Classical spins with compass terms on the Lieb lattice, with J₁, K₁ and J₂

The infinite Lieb lattice consists of the integer points (x, y) with no odd coordinate (type A) or one (type B), with metric R² = x² + y². Each site has a classical unit vector S in three dimensions, and each pair of class 1 has the energy J₁ S·S′ + K₁(n·S)(n·S′) and each pair of class 2 has the energy J₂ S·S′. For the separation (x, y) from S to S′, n is the shortest integer vector along (x, y, 0).

class | R² | example | pairs per site
1 | 1 | (0,0) to (1,0), A–B | 4/3
2 | 2 | (1,0) to (0,1), B–B | 4/3

Bound the ground-state energy per site, E₀, for (J₁, K₁, J₂) = (5, −5, −2), (−3, −2, −2), (−5, 1, 3) and (5, −3, −2).

Decimal bounds are rounded outwards (lower ones down, upper ones up). Gaps come from the printed bounds.

The Luttinger–Tisza method relaxes |S| = 1 on every site to ⟨|S|²⟩ = 1 on average. The energy is then a quadratic form in Fourier modes, so E₀ ≥ min λ(k), where λ is the lowest eigenvalue of Λ = ½ Σ M e^(ik·r), summed over the separations r from one sublattice to another, with M the matrix of a bond S·MS′. Here k·r = ux + vy, and the sublattices are those of (0,0), (0,1) and (1,0). The nonzero upper entries are
Λ(1x,2x) = Λ(1z,2z) = J₁ cos v
Λ(1x,3x) = J₁ cos u + K₁ cos u
Λ(1y,2y) = J₁ cos v + K₁ cos v
Λ(1y,3y) = Λ(1z,3z) = J₁ cos u
Λ(2x,3x) = Λ(2y,3y) = Λ(2z,3z) = 2J₂ cos u cos v

Symmetric points of the zone, with some exact eigenvalues, are:
k₁ = (0°, 0°): −2J₂, and eight more
k₂ = (90°, 0°): −J₁ − K₁, −J₁ (×2), 0 (×3), J₁ (×2), J₁ + K₁
k₃ = (90°, 90°): 0 (×9)

For (5, −5, −2), the largest singular value of M is 5 in class 1 and 2 in class 2, so term by term E₀ ≥ −(4/3)·5 − (4/3)·2 = −28/3.
In floating point, λ = −9.3485, −5, 0 at the symmetric points. The least found is −9.3485, at k₁. That is weaker than the bound so far. The eigenvector at (0°, 0°) would need |S|² = (1.092, 0.954, 0.954) on the sublattices.
Lyons and Kaplan fix ⟨|S|²⟩ on each type of site, so a shift of Λ’s diagonal that sums to zero costs unit spins nothing. Adding 2/3 on A and −1/3 on B lifts the least λ to −28/3, at k₁.
Collinear spins with periods (2,0), (0,2), pointing along [0,0,−1] at (0,0); [0,0,1] at (1,0), (0,1), have energies per site, coupling by coupling, of (−20/3, 0, −8/3) and E = −28/3. So E₀ = −28/3.

For (−3, −2, −2), the largest singular value of M is 5 in class 1 and 2 in class 2, so term by term E₀ ≥ −(4/3)·5 − (4/3)·2 = −28/3.
Here λ = −8.0558, −5, 0 at the symmetric points. The least found is −8.0558, at k₁. A grid of N steps along each reciprocal period misses at most B(2π/N)²/8, where B sums bounds on Λ's second derivatives in those phases. With B = 9/2, the grids N = 8, 64, 8192 (refined only where needed, in interval arithmetic) each have the least λ = −8.0558, and so prove E₀ ≥ −8.41, −8.0613, −8.0559, in 0.1 s.
Adding 1/12 on A and −1/24 on B lifts the least λ to −8.0555, at k₁. With B = 9/2, the grid N = 8192 has the least λ = −8.0555, and so proves E₀ ≥ −8.0556.
Coplanar spins with periods (2,0), (0,2), pointing along [−1,1,0] at (0,0); [−1527,1292,0] at (1,0); [−1292,1527,0] at (0,1), have energies (−3.98617, −1.43949, −2.62986) and E ≤ −8.0555. So −8.0556 ≤ E₀ ≤ −8.0555. Relative to the size of the upper bound, the gaps were 16% (terms), 0.0050% (Luttinger–Tisza, at the level of rounding) and 0.0012% (Lyons–Kaplan, all from the grid and rounding).

For (−5, 1, 3), the largest singular value of M is 5 in class 1 and 3 in class 2, so term by term E₀ ≥ −(4/3)·5 − (4/3)·3 = −32/3.
Here λ = −6.1755, −5, 0 at the symmetric points. The least found is −6.1755, at k₁. With B = 11/2, the grids N = 8, 64, 8192 each have the least λ = −6.17549, and so prove E₀ ≥ −6.60, −6.1822, −6.1755.
Adding −79/50 on A and 79/100 on B lifts the least λ to −5.7452, at k₁. With B = 11/2, the grid N = 8192 has the least λ = −5.74518, and so proves E₀ ≥ −5.7452, in 0.1 s.
Coplanar spins with periods (2,0), (0,2), pointing along [−1,−1,0] at (0,0); [203,−457,0] at (1,0); [−457,203,0] at (0,1), have energies (−2.39446, −0.38274, −2.96798) and E ≤ −5.7451. So −5.7452 ≤ E₀ ≤ −5.7451. The gaps were 86% (terms), 7.5% (Luttinger–Tisza) and 0.0017% (Lyons–Kaplan, all from the grid and rounding).

For (5, −3, −2), the largest singular value of M is 5 in class 1 and 2 in class 2, so term by term E₀ ≥ −(4/3)·5 − (4/3)·2 = −28/3.
Here λ = −9.3485, −5, 0 at the symmetric points. The least found is −9.3485, at k₁. That is weaker than the bound so far. The eigenvector at (0°, 0°) would need |S|² = (1.092, 0.954, 0.954) on the sublattices.
Adding 2/3 on A and −1/3 on B lifts the least λ to −28/3, at k₁.
Collinear spins with periods (2,0), (0,2), pointing along [0,0,1] at (0,0); [0,0,−1] at (1,0), (0,1), have energies (−20/3, 0, −8/3) and E = −28/3. So E₀ = −28/3.